Two-sided bounds on the π ionization energies of 1,2,5-thiadiazole

1,2,5-Thiadiazole, C₂H₂N₂S, is the planar ring S–N–CH–CH–N, numbered 1 to 5 in that order. The ring atoms lie on a circle in the yz plane, with z pointing from its centre to S1 and numbers increasing from +z towards +y, and outside bonds are radial. Its bonds, and their symmetric copies, are S1–N2 = 1.66, N2–C3 = 1.31, C3–C4 = 1.44 and C–H = 1.09 Å. Ĥ is the Coulomb Hamiltonian of 6 π electrons (38 more are frozen) in 5 orbitals: π₁² π₂² π₃² of Hartree–Fock (RHF) in cc-pVDZ, and the 2 virtual π combinations closest to the STO-3G space. Its rounded integrals define a finite-basis problem, not the continuum one. Energies are in eV, with totals counted from E(RHF) = −583.302 Eh. The Fock levels are π₁ −16.21 (26% on S1), π₂ −11.65 (38% each on N2 and N5), π₃ −10.03 (59% on S1), π₄ 4.35 (29% each on N2 and N5) and π₅ 8.50 (38% each on C3 and C4). Percentages are uncertified weights of orbitals on atoms and, below, of vectors in excitations i → a of the RHF determinant (only the largest are listed).

ψ is the lowest of 28 ¹A₁ states (in C₂v). Bound the vertical ionization energies I₁ ≤ I₂ ≤ …, counted within each symmetry, to ²B₁ and ²A₂ states of C₂H₂N₂S⁺ in the same orbitals, with trial spaces of up to n + 1 holes and n particles (1h, 2h1p, …) and sharp floors under higher levels. Bounds are rounded outwards. Widths are taken from the printed bounds; other table entries, intermediate steps and diagnostics use unrounded values.

As exceptions, the intervals for I + ε and comparisons between bounds come from the printed numbers. In the tables, the Ritz value θ₁ is an upper bound, and so is rounded up.

A converged Temple bound fixes ψ's energy at −1.5231. Counted from there, Ritz values θ_j are upper bounds on I_j. Let W be the Gram matrix of their residuals, with W₁₁ = σ₁². Let β_m be level m + 1, rounded down after an untimed diagonalization and proved by a Cholesky factorization, so that I_(m+1) ≥ β_m. If θ_m < β_m, the eigenvalues of the m×m matrix θ_j δ_jk − W_jk/√((β_m − θ_j)(β_m − θ_k)) are lower bounds on I₁ to I_m (Lehmann; Temple for m = 1).

²B₁ has 39 states, beginning with 91% π₃ hole, 59% π₁ hole, 33% π₃² → π₄ and 44% π₂ π₃ → π₅, and β₁ = 14.37, β₂ = 18.02 and β₃ = 19.91. The bare π₃ hole has θ = 10.028 + 1.523, and 22% of its variance is from 2h1p terms; its largest part is 24% π₁ π₂ π₃ → π₄ π₅. At 2h1p, θ₁ = 11.064, θ₂ = 15.523, W₁₁ = 25.76, W₂₂ = 21.29 and |W₁₂| = 4.625. Temple gives I₁ ≥ 11.064 − 25.76/(14.37 − 11.064) ≈ 3.27. For m = 2 the diagonal is 11.064 − 25.76/6.956 = 7.36 and 15.523 − 21.29/2.497 = 7.00, and the coupling 4.625/√(6.956×2.497) = 1.11, so I₁ ≥ 6.05 and I₂ ≥ 8.30.
space | size | ms | θ₁ | σ₁ | I₁ ≥ (m = 1) | I₁ ≥ (m = 2) | I₁ ≥ (m = 3) | I₂ without β₁
1h | 2 | 0.4 | 11.56 | 5.70 | 0.03 | −101 | – | [6.68, 17.74]
2h1p | 11 | 0.4 | 11.07 | 5.08 | 3.27 | 6.05 | −15.47 | [8.30, 15.53]
3h2p | 28 | 0.5 | 9.92 | 1.51 | 9.40 | 9.62 | 9.66 | [13.43, 14.51]
4h3p | 37 | 0.6 | 9.88 | 1.03 | 9.64 | 9.74 | 9.77 | [14.23, 14.40]
At 4h3p, m = 3 is 2.2 times as tight as Temple. At 1h, m = 2 is 9.8 times looser than Temple.

²A₂ has 36 states, beginning with 87% π₂ hole, 76% π₂ π₃ → π₄, 28% π₂ π₃ → π₄ and 36% π₂ π₃ → π₄, and β₁ = 16.59, β₂ = 19.65 and β₃ = 21.44. The bare π₂ hole has θ = 11.645 + 1.523, and 40% of its variance is from 2h1p terms; its largest part is 28% π₁ π₂ → π₄. At 2h1p, Temple gives I₁ ≥ 12.258 − 4.202²/(16.59 − 12.258) ≈ 8.18.
space | size | ms | θ₁ | σ₁ | I₁ ≥ (m = 1) | I₁ ≥ (m = 2) | I₁ ≥ (m = 3)
1h | 1 | 0.3 | 13.17 | 5.18 | 5.33 | – | –
2h1p | 10 | 0.4 | 12.26 | 4.20 | 8.18 | 3.27 | –
3h2p | 26 | 0.4 | 11.55 | 1.44 | 11.13 | 10.97 | 11.22
4h3p | 35 | 0.5 | 11.485 | 0.550 | 11.424 | 11.445 | 11.453
At 4h3p, m = 3 is 1.9 times as tight as Temple. At 2h1p, m = 2 is 2.2 times looser than Temple.

The best bounds, including those from β, compare with Koopmans' theorem (ε is the Fock level, as rounded) as follows, for the distinct tabulated levels enclosed to within 2 eV:
state | largest part | I | width/I | Koopmans' −ε | I + ε
1 ²B₁ | 91% π₃ hole | [9.77, 9.88] | 1.1% | 10.03 | [−0.26, −0.15]
1 ²A₂ | 87% π₂ hole | [11.453, 11.485] | 0.28% | 11.65 | [−0.197, −0.165]
2 ²B₁ | 59% π₁ hole | [14.37, 14.40] | 0.21% | 16.21 | [−1.84, −1.81]